Bounds on ground-state correlations in the extended Hubbard model on the triangular tube at n = 1

Spin-½ electrons move on an infinite one-dimensional lattice with sites A, B and C in each cell. Each cell's bonds, with the far end's cell offset in brackets, are of two types:
  α (legs): A–A(1), B–B(1), C–C(1), with t = 1, V = 1
  β (rungs): A–B, A–C, B–C, with t = 0.7, V = 0.7
Each site has four bonds.

  H = Σ_bonds [−t T_ij + V q_i q_j] + Σ_sites (U/2) q_i²,

with T_ij = Σ_σ (c†_iσ c_jσ + h.c.) and q_i = n_i − 1. Here U = 8. There is n = 1 electron per site, and e is the ground-state energy per site. What can be proved about ⟨q(A0)²⟩ and ⟨T(A0,B0)⟩ and about other local means, in any ground state averaged over the translations and point symmetries of H? Sites are named by position, so B1 is site B of cell 1.

Bounds and proved ranges are rounded outwards (lower ends down, upper ends up). Percentages and ratios come from the printed numbers.

Averaging also over spin rotations changes none of the means bounded here. The state's expectation values (moments) have the given density, and obey four more kinds of constraint. Minimizing and maximizing a mean over all symmetric moments that do so is a semidefinite program, whose dual certifies the range.

Positivity: ⟨O†O⟩ ≥ 0 for every O on one bond, and for all linear combinations of the following. Operators are taken from windows: those of radius 0 to 3, counted in bonds, around the sites A0 B0 hold 2, 7, 13 and 19 sites. The largest supplies c_i; b_i. That of radius 1 supplies S_i; {n_i, n_i²}; c_i c_i; c†_i c_j; c_i c_j; q_i c_j; S_i c_j; c†_i c_j c_j; S_i S_j; S_i c_l. Here a pair i, j is a bond; l is two bonds from i; b_iσ = (2n_i,−σ − 1)c_iσ; S is the spin. Adjoints and all spin components are included. Positivity is also imposed for all O on the sites A0 B0 A1 B1. These involve 848 moments and give e ≥ −0.5239.

Energy: a ground state lies below every trial state. Uncorrelated sites, filled at random so as to minimize just the on-site terms, have energy 0. A Hartree–Fock state in a doubled cell (local spins up to 0.45, hardly any net spin) gives e ≤ −0.3640. Matrix-product states of bond dimension 16, 40 and 100 give e ≤ −0.3554, −0.4147 and −0.4282. So the moments' energy is held below −0.4282.

Stationarity: ⟨[H, O]⟩ = 0 for every number-conserving O. A search among O of low degree gave five independent equations with no new moments, raising the bound to −0.5237.

Stability: the state is a ground state of H − μN for some chemical potential μ, so ⟨O†[H − μN, O]⟩ ≥ 0. This is imposed for linear combinations of one-site operators from the window of radius 1. Since μ is unknown, they have to conserve N. For Hermitian O it is the sum rule ⟨[O, [H, O]]⟩ ≥ 0:
  O = q(A0) gives 1.4⟨T(A0,B0)⟩ + 2⟨T(A0,A1)⟩ ≥ 0.

The table has the proved ranges as constraints are added, and then as some are weakened again.
constraints | ⟨q(A0)²⟩ | ⟨T(A0,B0)⟩ | seconds
single bonds and energy | 0.004 to 0.855 | −1.042 to 2.000 | 0.1
positivity and energy | 0.042 to 0.236 | 0.011 to 0.630 | 10
+ stationarity | 0.079 to 0.201 | 0.024 to 0.555 | 10
+ stability | 0.079 to 0.201 | 0.024 to 0.555 | 10
all four, with the mean-field ceiling −0.3640 | 0.062 to 0.235 | −0.044 to 0.624 | 9
no energy ceiling | 0.000 to 1.000 | −0.304 to 0.923 | 7
no energy ceiling and no stability | 0.000 to 1.000 | −0.915 to 0.923 | 8
For ⟨q(A0)²⟩, stationarity narrows the range by 37%. With no ceiling it is 8.2 times as wide. For ⟨T(A0,B0)⟩, stationarity narrows the range by 14%. With no ceiling it is 2.3 times as wide, and there stability cuts 33% of the range.

With all constraints, and P_ij = c†_i↑ c†_i↓ c_j↓ c_j↑ + h.c., the proved ranges are these, beside uncertified values.
mean | bonds apart | proved range | best trial state | mean field
⟨q(A0)²⟩ | 0 | 0.079 to 0.201 | 0.097 | 0.091
⟨T(A0,B0)⟩ | 1 | 0.024 to 0.555 | 0.223 | 0.242
⟨T(A0,A1)⟩ | 1 | 0.439 to 0.897 | 0.619 | 0.519
⟨T(A0,A2)⟩ | 2 | −0.296 to 0.341 | 0.001 | 0.000
⟨T(A0,B1)⟩ | 2 | −0.178 to 0.104 | −0.009 | −0.008
⟨S(A0)·S(B0)⟩ | 1 | −0.258 to 0.171 | −0.103 | −0.107
⟨S(A0)·S(A1)⟩ | 1 | −0.450 to −0.048 | −0.356 | −0.230
⟨S(A0)·S(A2)⟩ | 2 | −0.472 to 0.221 | 0.142 | 0.205
⟨S(A0)·S(B1)⟩ | 2 | −0.261 to 0.158 | 0.074 | 0.102
⟨q(A0) q(A1)⟩ | 1 | −0.119 to −0.007 | −0.037 | −0.034
⟨q(A0) q(B0)⟩ | 1 | −0.064 to 0.033 | −0.009 | −0.010
⟨q(A0) q(A2)⟩ | 2 | −0.120 to 0.121 | −0.001 | −0.0005
⟨q(A0) q(B1)⟩ | 2 | −0.059 to 0.056 | −0.001 | −0.001
⟨P(A0,B0)⟩ | 1 | −0.028 to 0.052 | 0.008 | 0.010
⟨P(A0,A1)⟩ | 1 | 0.001 to 0.087 | 0.036 | 0.034

The sign of the spin correlation is antiferromagnetic for ⟨S(A0)·S(A1)⟩, and left open for ⟨S(A0)·S(B0)⟩, ⟨S(A0)·S(A2)⟩ and ⟨S(A0)·S(B1)⟩. The ranges exclude none of the mean-field values. The energy itself is known to 22% of the 0.4282 gained over the uncorrelated sites: −0.5237 ≤ e ≤ −0.4282.